The hyperfine ground state of an organic radical with 24 nuclei

A spin 1/2, S₁, has H = Σ A S₁·I (model values, MHz) with 1 × ¹⁴N (I = 1, A = 50), 9 × ²H (I = 1, A = 24), 4 × ²H (I = 1, A = 12), 1 × ¹H (I = 1/2, A = 1), 3 × ¹H (I = 1/2, A = −2), 1 × ¹⁹F (I = 1/2, A = −4), 2 × ¹H (I = 1/2, A = −15) and 3 × ¹H (I = 1/2, A = −40). Bound the lowest energy E₀.

Bounds are rounded outwards (lower ones down, upper ones up), term by term in the sums for δ and for the coupled state. Errors come from the printed bounds.

E₀ is at least the sum of the minima of H's parts, and for spins a ≤ b a dot product lies between −a(b+1) and ab. Nucleus by nucleus, E₀ ≥ −50×(1/2)×(1 + 1) − 9×24×(1/2)×(1 + 1) − 4×12×(1/2)×(1 + 1) − 1×(1/2)×(1/2 + 1) − 3×2×(1/2)×(1/2) − 4×(1/2)×(1/2) − 2×15×(1/2)×(1/2) − 3×40×(1/2)×(1/2) = −354.75.

Call the groups' total spins S₂ to S₉. A star of bonds has no sign problem, so by Perron–Frobenius the ground state has each at its largest size, K = 1 for S₂, 9×1 = 9 for S₃, 4×1 = 4 for S₄, 1/2 for S₅, 3×1/2 = 3/2 for S₆, 1/2 for S₇, 2×1/2 = 1 for S₈ and 3×1/2 = 3/2 for S₉. Lieb–Mattis gives its total spin, S = |1 + 9 + 4 + 1/2 − 3/2 − 1/2 − 1 − 3/2 − 1/2| = 19/2. The collinear state gives E₀ ≤ −(1/2)×(50×1 + 24×9 + 12×4 + 1×1/2 + 2×3/2 + 4×1/2 + 15×1 + 40×3/2) = −197.25, and group by group E₀ ≥ −50×(1/2)×(1 + 1) − 24×(1/2)×(9 + 1) − 12×(1/2)×(4 + 1) − 1×(1/2)×(1/2 + 1) − 2×(1/2)×(3/2) − 4×(1/2)×(1/2) − 15×(1/2)×1 − 40×(1/2)×(3/2) = −240.75.

Slice the couplings into nested layers, each with one coupling to a sum of spins S(…):
  26 S₁·S₂ ≥ −26×(1/2)×(1 + 1) = −26
  12 S₁·S(2,3) ≥ −12×(1/2)×(10 + 1) = −66
  11 S₁·S(2,3,4) ≥ −11×(1/2)×(14 + 1) = −82.5
  S₁·S(2,3,4,5) ≥ −1×(1/2)×(29/2 + 1) = −7.75
  −2 S₁·S₆ ≥ −2×(1/2)×(3/2) = −1.5
  −4 S₁·S₇ ≥ −4×(1/2)×(1/2) = −1
  −15 S₁·S₈ ≥ −15×(1/2)×1 = −7.5
  −40 S₁·S₉ ≥ −40×(1/2)×(3/2) = −30
So E₀ ≥ −222.25.

The negative couplings give at least −40, and the positive ones can be treated better. For spin 1/2 and A > 0 the ground state has every group up and the central spin down, mixed with single flip-flops. Its energy is −ΣAK/2 − δ, where the secular equation reads δ = Σ A²K/(2ΣAK + 2δ − A). Here 2ΣAK = 629 and A²K = 50²×1 = 2500, 24²×9 = 5184, 12²×4 = 576, 1²×1/2 = 0.5. The right side falls with δ, so upper and lower bounds alternate, starting from half the largest A:
  δ ≤ 25 gives δ ≥ 2500/629 + 5184/655 + 576/667 + 0.5/678 ≥ 3.97 + 7.91 + 0.86 + 0.0007 = 12.7407
  δ ≥ 12.7407 gives δ ≤ 2500/604.4814 + 5184/630.4814 + 576/642.4814 + 0.5/653.4814 ≤ 4.14 + 8.23 + 0.9 + 0.0008 = 13.2708
  δ ≤ 13.2708 gives δ ≥ 2500/605.5416 + 5184/631.5416 + 576/643.5416 + 0.5/654.5416 ≥ 4.128 + 8.208 + 0.895 + 0.0007 = 13.2317
  δ ≥ 13.2317 gives δ ≤ 2500/605.4634 + 5184/631.4634 + 576/643.4634 + 0.5/654.4634 ≤ 4.13 + 8.21 + 0.896 + 0.0008 = 13.2368
So E₀ ≥ −40 − (629/4 + 13.2368) = −210.4868.

From above, couple spins of sizes a and b to c (a ⊗ b → c), step by step. In a coupled state Sᵢ acts as gᵢS(X) (projection theorem), with g = 1 at first. Joining X to Y adds the energy G times the product S(X)·S(Y), where G = Σ A gᵢgⱼ over the bonds between them:
  Align S(1,7,8,9) to 7/2: g = 1/7 for spin 1/2, 2/7 for spin 1 and 3/7 for spin 3/2, inner bonds −4×0.25 − 15×0.5 − 40×0.75 = −38.5.
  Align S(3,4) to 13: g = 4/13 for spin 4 and 9/13 for spin 9.
  S(3,4) with S₆, 13 ⊗ 3/2 → 23/2: product (143.75 − 182 − 3.75)/2 = −21, G = 0, energy 0; g scales by (182 − 21)/143.75 = 28/25 and −3/25.
  S₂ with S(3,4,6), 1 ⊗ 23/2 → 25/2: product (168.75 − 2 − 143.75)/2 = 11.5, G = 0, energy 0; g scales by (2 + 11.5)/168.75 = 2/25 and 23/25.
  S(1,7,8,9) with S(2,3,4,6), 7/2 ⊗ 25/2 → 9: product (90 − 15.75 − 168.75)/2 = −47.25, G = 50×(2/25)×(1/7) + 24×(1/7)×(5796/8125) + 12×(1/7)×(2576/8125) − 2×(−69/625)×(1/7) > 3.5922, energy < −169.73; g scales by (15.75 − 47.25)/90 = −7/20 and 27/20.
  S(1,2,3,4,6,7,8,9) with S₅, 9 ⊗ 1/2 → 19/2: product (99.75 − 90 − 0.75)/2 = 4.5, G = 1×(−1/20) = −0.05, energy −0.225.
So E₀ ≤ −38.5 − 169.73 − 0.225 < −208.45, with S = 19/2.

Diagonalizing 5184 states certifies −210.22 ≤ E₀ ≤ −210.21 MHz. Measured from the upper end, and relative to the 12.96 that it gains below the collinear state, the errors are 1115% for nuclei, 236% for groups, 93% for layers, 2.1% for δ and 14% for the coupled state. At total Sᶻ = 19/2, ⟨Sᶻ⟩ ≈ −0.445 for S₁, 0.942 for S₂, 8.657 for S₃, 3.899 for S₄, 0.499 for S₅, −1.355 for S₆, −0.451 for S₇, −0.900 for S₈ and −1.345 for S₉, which add up to it apart from rounding.